Casimir bounds for a Heisenberg magnet on an infinite decorated chain of five sites per cell

Site i has spin sᵢ and spin vector Sᵢ (ħ = 1). H is the sum of h over all shifts of the site numbers by multiples of 5. Enclose the ground-state energy per cell, e₀, for
  (a) h = S₁·S₃ + S₁·S₄ + S₂·S₅ + S₃·S₅ + S₃·S₇ + S₄·S₅ + S₄·S₉, with all spins 3/2
  (b) h = 3S₁·S₃ + 3S₁·S₄ + 3S₂·S₅ + 2S₃·S₅ + S₃·S₇ + 3S₄·S₅ + S₄·S₉, with spin 1 on sites 1, 2 and 4; 1/2 on sites 3 and 5
  (c) h = 5S₁·S₃ + 4S₁·S₄ + 2S₂·S₅ + 4S₃·S₅ + 2S₃·S₇ + 5S₄·S₅ + 5S₄·S₉, with all spins 1/2

(a) Giving each term its own lowest eigenvalue, e₀ ≥ −105/4. Larger blocks can do better, and the addition of angular momenta solves some of them. Translates of a term count as the same term.

If the spins of two groups of sites add up to p ≥ q, the scalar product of their spin vectors is at least −q(p + 1). Allowing stars (a site with some of its neighbours), write h as the sum of the left sides in
  (1/2)S₁·(S₃ + S₄) ≥ −(1/2)·(3/2)·4 = −3
  (1/2)S₇·(S₃ + S₁₀) ≥ −3
  (1/2)S₃·(S₁ + S₅ + S₇) ≥ −(1/2)·(3/2)·(11/2) = −33/8
  (1/2)S₉·(S₄ + S₆ + S₁₀ + S₁₄) ≥ −(1/2)·(3/2)·7 = −21/4
  (1/2)S₅·(S₂ + S₃ + S₄) ≥ −33/8
The shared terms add up: 1/2 + 1/2 = 1 for S₁·S₃, S₁·S₄, S₃·S₇, S₂·S₅, S₃·S₅, S₄·S₅; (1/2)·2 = 1 for S₄·S₉. So e₀ ≥ −39/2 = −19.5. Allowing bipartite blocks (two groups with every bond between them) gains nothing.

For an upper bound, take coherent spins in a plane, with sites 1 to 5 at 0°, 180°, 180°, 180°, 0°, turning by 180° per cell. Each bond gives its coupling times sᵢsⱼ times a cosine. Leaving out any zeros, ⟨h⟩ = (9/4)·(−1) + (9/4)·(−1) + (9/4)·(−1) + (9/4)·(−1) + (9/4)·(−1) + (9/4)·(−1) + (9/4)·(−1) = −63/4 = −15.75.

Hence −19.5 ≤ e₀ ≤ −15.75, a gap of 24% of the trial energy's depth below the spectrum's mean (at 0).

(b) Term by term, e₀ ≥ −39/2.

Allowing stars, write h as the sum of the left sides in
  (5/2)S₁·(S₃ + S₄) ≥ −(5/2)·1·(5/2) = −25/4
  (1/2)S₇·(S₃ + S₁₀) ≥ −(1/2)·1·2 = −1
  (1/2)S₃·(S₁ + S₇) ≥ −(1/2)·(1/2)·3 = −3/4
  (1/2)S₉·(S₄ + S₆ + S₁₀ + S₁₄) ≥ −(1/2)·1·(9/2) = −9/4
  (1/2)S₅·(S₂ + S₄) ≥ −3/4
  2S₅·(S₂ + S₃ + S₄) ≥ −2·(1/2)·(7/2) = −7/2
Here 5/2 + 1/2 = 3 for S₁·S₃, S₁·S₄; 1/2 + 1/2 = 1 for S₃·S₇; 1/2 + 1/2 + 2 = 3 for S₂·S₅, S₄·S₅; (1/2)·2 = 1 for S₄·S₉. So e₀ ≥ −29/2 = −14.5. Allowing bipartite blocks gains nothing.

For an upper bound, take the state, repeated every ten sites, with
  S₂ + S₃ + S₄ (spin 5/2) and S₁ + S₅ (spin 3/2) coupled to spin 1 down, with scalar product −21/4 and ⟨S₁ᶻ⟩ = 1/2, ⟨S₂ᶻ⟩ = ⟨S₄ᶻ⟩ = −7/10, ⟨S₃ᶻ⟩ = −7/20, ⟨S₅ᶻ⟩ = 1/4
  S₇ + S₈ + S₉ (spin 5/2) and S₆ + S₁₀ (spin 3/2) coupled to spin 1 up, with scalar product −21/4 and ⟨S₆ᶻ⟩ = −1/2, ⟨S₇ᶻ⟩ = ⟨S₉ᶻ⟩ = 7/10, ⟨S₈ᶻ⟩ = 7/20, ⟨S₁₀ᶻ⟩ = −1/4
In a group of sites at its largest spin p, Sᵢ acts as sᵢ/p times the group's spin, and an inner bond gives sᵢsⱼ. The moments follow from a rule: if spins p and q are coupled to total spin S with Sᶻ = S, the first has the mean z component [S(S+1) + p(p+1) − q(q+1)]/(2S + 2). A bond between separate factors of the state gives ⟨Sᵢᶻ⟩⟨Sⱼᶻ⟩. Two cells give e₀ ≤ [3·(−7/10) + 3·(−7/5) + 3·(−7/10) + 2·(−7/20) + (−7/20)·(7/10) + 3·(−7/10) + (−7/10)·(7/10) + 3·(−7/10) + 3·(−7/5) + 3·(−7/10) + 2·(−7/20) + (7/20)·(−7/10) + 3·(−7/10) + (7/10)·(−7/10)]/2 = −11.935.

Hence −14.5 ≤ e₀ ≤ −11.935, a gap of 21% of the trial energy's depth below the spectrum's mean (at 0).

(c) Term by term, e₀ ≥ −81/4.

Allowing stars, write h as the sum of the left sides in
  2S₁·S₃ ≥ −2·(1/2)·(3/2) = −3/2
  S₁·(S₃ + S₄) ≥ −(1/2)·2 = −1
  2S₃·(S₁ + S₅ + S₇) ≥ −2·(1/2)·(5/2) = −5/2
  (1/2)S₄·(S₁ + S₅) ≥ −(1/2)·(1/2)·2 = −1/2
  (5/2)S₉·(S₄ + S₆ + S₁₀ + S₁₄) ≥ −(5/2)·(1/2)·3 = −15/4
  2S₅·(S₂ + S₃ + S₄) ≥ −5/2
Here 2 + 1 + 2 = 5 for S₁·S₃; 1 + 1/2 + 5/2 = 4 for S₁·S₄; 2 + 2 = 4 for S₃·S₅; 1/2 + 5/2 + 2 = 5 for S₄·S₅; (5/2)·2 = 5 for S₄·S₉. So e₀ ≥ −47/4 = −11.75. Allowing bipartite blocks gains nothing.

For an upper bound, take the state, repeated every five sites, with
  S₁ + S₅ (spin 1) and S₃ + S₄ (spin 1) coupled to spin 0, with scalar product −2
  S₂ᶻ = 1/2
This gives ⟨h⟩ = 5·(−1/2) + 4·(−1/2) + 4·(−1/2) + 5·(−1/2) = −9.

Hence −11.75 ≤ e₀ ≤ −9, a gap of 31% of the trial energy's depth below the spectrum's mean (at 0).